Deep tunnelling of CD₃ in 4-methylquinoline

The CD₃ group of 4-methylquinoline (SMILES Cc1ccnc2ccccc12) turns about its C–C bond. In cm⁻¹, on 2π-periodic functions,

H = −2.69 d²/dφ² + V, V = 667(1 − cos 3φ)/2 − 17(1 − cos 6φ)/2.

V was fitted to MP2/def2-TZVP energies along a relaxed scan, and F = 2.69 comes from the reduced moment of inertia; the rounded numbers define H.

The ground state, of energy E₀, has period 2π/3. The lowest level whose state gains a phase exp(2πi/3) over that angle lies higher by δ. Bound δ without subtracting two energies. All claims are about this model, not about experiment.

Bounds on E₀, δ and the integrals M and R are rounded outwards (lower ones down, upper ones up), but the tabulated q± and ψ± to the nearest. Ratios, percentages and bounds on δ come from the printed numbers.

Put θ = 3φ, let ψ be the ground state, and write M = ∫ψ² dθ and R = ∫ψ⁻² dθ over one period. Write the other state as fψ, with f(θ + 2π) = exp(2πi/3)f(θ). Then δ = min 24.21∫ψ²|f′|²/∫ψ²|f|². Over any period f changes by √3|f|, so by Cauchy–Schwarz 3|f|² ≤ R∫ψ²|f′|², and δ ≥ 72.63/(MR). Since 4·17 < 667, V rises all the way from θ = 0 to π, and ψ falls. Now try f = 1 + (exp(2πi/3) − 1)t, with t(θ) = R⁻¹∫₀^θ ψ⁻². It has |f|² = 1 − 3t(1 − t), and ψ²t ≤ θ/R up to π, so ∫ψ²|f|² ≥ M − 3π²/R and δ ≤ 72.63/(MR − 3π²).

A rough E₀ is enough. With c = cos θ, exp(2.37c) has local energy 180.5149 − 276.1223c + 152.9851c² ≥ 55.9, which is Barta's lower bound. The state cos^10(θ/2) has ⟨c⟩ = 10/11 and energy 24.21·10²/76 + 667/22 − 17·21/(11·12) ≈ 31.86 + 30.32 − 2.70. So 55.9 ≤ E₀ ≤ 59.5.

Start at the barrier top with ψ = 1, ψ′ = 0, and follow ψ″ = qψ, q = (V − E₀)/24.21, into the well. By Sturm's comparison a larger q makes ψ larger. On 6 steps of 30°, use q₊ = (max V − 55.9)/24.21 or q₋ = (min V − 59.5)/24.21, with values of ψ± at each step's end:

θ | V | q₋ | q₊ | ψ₋ | ψ₊
180° to 150° | 667.0 to 618.1 | 23.07 | 25.24 | 6.22 | 6.98
150° to 120° | 618.1 to 487.5 | 17.68 | 23.22 | 59.8 | 88.4
120° to 90° | 487.5 to 316.5 | 10.62 | 17.83 | 376 | 862
90° to 60° | 316.5 to 154.0 | 3.903 | 10.76 | 1360 | 5480
60° to 30° | 154.0 to 40.4 | −0.7877 | 4.052 | 2670 | 20200
30° to 0° | 40.4 to 0.0 | −2.458 | −0.6390 | held | 40300

The first entries are cosh(4.803π/6) and cosh(5.024π/6). ψ₋ is held constant from the step on which it would turn down, since the true ψ keeps rising. Integrating exactly, M ≤ 2∫ψ₊² ≤ 1.20×10⁹ and R ≤ 2∫ψ₋⁻² ≤ 0.417, which already proves δ ≥ 1.45×10⁻⁷ cm⁻¹. The table refines the steps, and its starred rows use 59.138 ≤ E₀ ≤ 59.14, from 11 plane waves and a Schur complement.

steps | M | R | δ | upper/lower | time
6 | [1.28×10⁷, 1.20×10⁹] | [0.398, 0.417] | [1.45×10⁻⁷, 1.43×10⁻⁵] | 99 | <1 ms
20 | [7.09×10⁷, 2.97×10⁸] | [0.3986, 0.4022] | [6.08×10⁻⁷, 2.57×10⁻⁶] | 4.2 | 2 ms
100 | [1.20×10⁸, 1.79×10⁸] | [0.3991, 0.4008] | [1.01×10⁻⁶, 1.52×10⁻⁶] | 1.50 | 7 ms
500 | [1.34×10⁸, 1.61×10⁸] | [0.3992, 0.4006] | [1.12×10⁻⁶, 1.36×10⁻⁶] | 1.21 | 40 ms
2500 | [1.37×10⁸, 1.58×10⁸] | [0.3992, 0.4005] | [1.14×10⁻⁶, 1.33×10⁻⁶] | 1.17 | 200 ms
2500* | [1.389×10⁸, 1.405×10⁸] | [0.400357, 0.400374] | [1.291×10⁻⁶, 1.307×10⁻⁶] | 1.012 | 200 ms
20000* | [1.3957×10⁸, 1.3977×10⁸] | [0.4003643, 0.4003669] | [1.2979×10⁻⁶, 1.2998×10⁻⁶] | 1.0015 | 1.4 s

At 2500 steps the rough E₀ accounts for 92% of ln(upper/lower). In the end E₀ is known to 0.002 cm⁻¹ and δ to 1.9×10⁻⁹, or 0.15% of itself; subtraction would need both levels to 11 digits (uncertified, it gives 1.2989×10⁻⁶). Half a tunnelling period of the CD₃ group in 4-methylquinoline is about 1.3×10⁻⁵ s. Mathieu's deep-well formula 145.26·√(2/π)·s^(3/4)·exp(−4√s), with s = 667/24.21 ≈ 27.5506 and the term −17(1 − cos 6φ)/2 ignored, gives 1.06×10⁻⁶, or 0.817 times the lower bound.

Gaps and ratios use the printed bounds unless stated. Intermediate decimals and uncertified values are each rounded from full precision. The final bounds are the row with 20000 steps, and the worked staircase is the first row.